A ring of 22 squares around 1/3 of a flux quantum

· A B C D E ·
F G H ○ I J K
· L M ○ ○ N O
· P Q R S T ·
U V · · · · ·

A flux f = 1/3 threads the hole ○, and the lettered unit squares are field-free, with Neumann walls. Bound the lowest eigenvalue λ₁ of the continuum magnetic Laplacian.

Bounds, including those on the difference between two levels, are rounded outwards (lower ones down, upper ones up). Gaps and that difference come from the printed bounds.

For an upper bound, let ψ have constant modulus, and let its phase change only across the strips from the hole to the outside: C, R and S of length 1; DI, LM and NO of length 2; FGH and IJK of length 3. They cross at right angles in I, and add like resistors, to Σ1/length = 31/6, so λ₁ ≤ (2π/3)²/(22×31/6) ≤ 0.0386.

From below, split ψ into its means on the squares and a remainder, which costs at least π². That gives 1/λ₁ ≤ 1/a + 1/π², where a is the lowest level of the squares' graph Laplacian, with the phase 2π/3 on QR. Less 0.0198, that matrix has these Gaussian pivots:

square | neighbours | diagonal | pivot
A | B G | 1.9802 | 1.980
B | A C H | 2.9802 | 2.475
C | B D | 1.9802 | 1.576
D | C E I | 2.9802 | 2.346
E | D J | 1.9802 | 1.554
F | G | 0.9802 | 0.980
G | A F H L | 3.9802 | 2.316
H | B G M | 2.9802 | 1.736
I | D J | 1.9802 | 1.417
J | E I K N | 3.9802 | 2.166
K | J O | 1.9802 | 1.519
L | G M P | 2.9802 | 2.360
M | H L Q | 2.9802 | 1.630
N | J O T | 2.9802 | 2.366
O | K N | 1.9802 | 0.593
P | L Q V | 2.9802 | 2.347
Q | M P R | 2.9802 | 1.564
R | Q S | 1.9802 | 1.341
S | R T | 1.9802 | 1.234
T | N S | 1.9802 | 0.258
U | V | 0.9802 | 0.980
V | P U | 1.9802 | 0.00012

All 22 are positive, so a > 0.0198 and λ₁ ≥ 0.0197. On Crouzeix–Raviart triangles of diameter h:

h | edges | Liu's bound | linear Ritz | gap/Ritz | time
1 | 149 | 0.0216 | 0.0267 | 19% | 10 ms
1/2 | 562 | 0.0229 | 0.0250 | 8.4% | 30 ms
1/4 | 2180 | 0.02348 | 0.02429 | 3.3% | 50 ms
1/8 | 8584 | 0.02371 | 0.02404 | 1.4% | 0.3 s

Given Liu's bound on a higher level, Lehmann–Goerisch with quartic elements encloses two.

f | graph bound | given | λ₁ | λ₂ | strips' bound
1/10 | 0.00185 | λ₃ ≥ 0.318 | 0.002237 to 0.002238 | 0.1348 to 0.1349 | 3π²/8525 ≤ 0.00348
1/5 | 0.00735 | λ₃ ≥ 0.325 | 0.008860 to 0.008861 | 0.1195 to 0.1197 | 12π²/8525 ≤ 0.0139
3/10 | 0.0161 | λ₃ ≥ 0.332 | 0.01953 to 0.01954 | 0.09949 to 0.09950 | 27π²/8525 ≤ 0.0313
1/3 | 0.0197 | λ₃ ≥ 0.334 | 0.02387 to 0.02388 | 0.09246 to 0.09248 | 4π²/1023 ≤ 0.0386
2/5 | 0.0274 | λ₃ ≥ 0.337 | 0.03326 to 0.03328 | 0.07890 to 0.07891 | 48π²/8525 ≤ 0.0556
9/20 | 0.0327 | λ₃ ≥ 0.338 | 0.04002 to 0.04003 | 0.07029 to 0.07031 | 243π²/34100 ≤ 0.0704
1/2 | 0.0354 | λ₃ ≥ 0.339 | 0.04343 to 0.04345 | 0.06625 to 0.06626 | 3π²/341 ≤ 0.0869

At f = 1/2 they avoid crossing by 0.0228 to 0.0229, and the lower quartic state has these probabilities, in percent and uncertified:

   ·  7.5  6.5  4.4  2.5  1.7    ·
 8.3  7.8  7.1    ○  1.7  1.0  0.7
   ·  7.7  6.9    ○    ○  0.3  0.4
   ·  7.8  6.0  3.1  0.8 <0.1    ·
 9.2  8.6    ·    ·    ·    ·    ·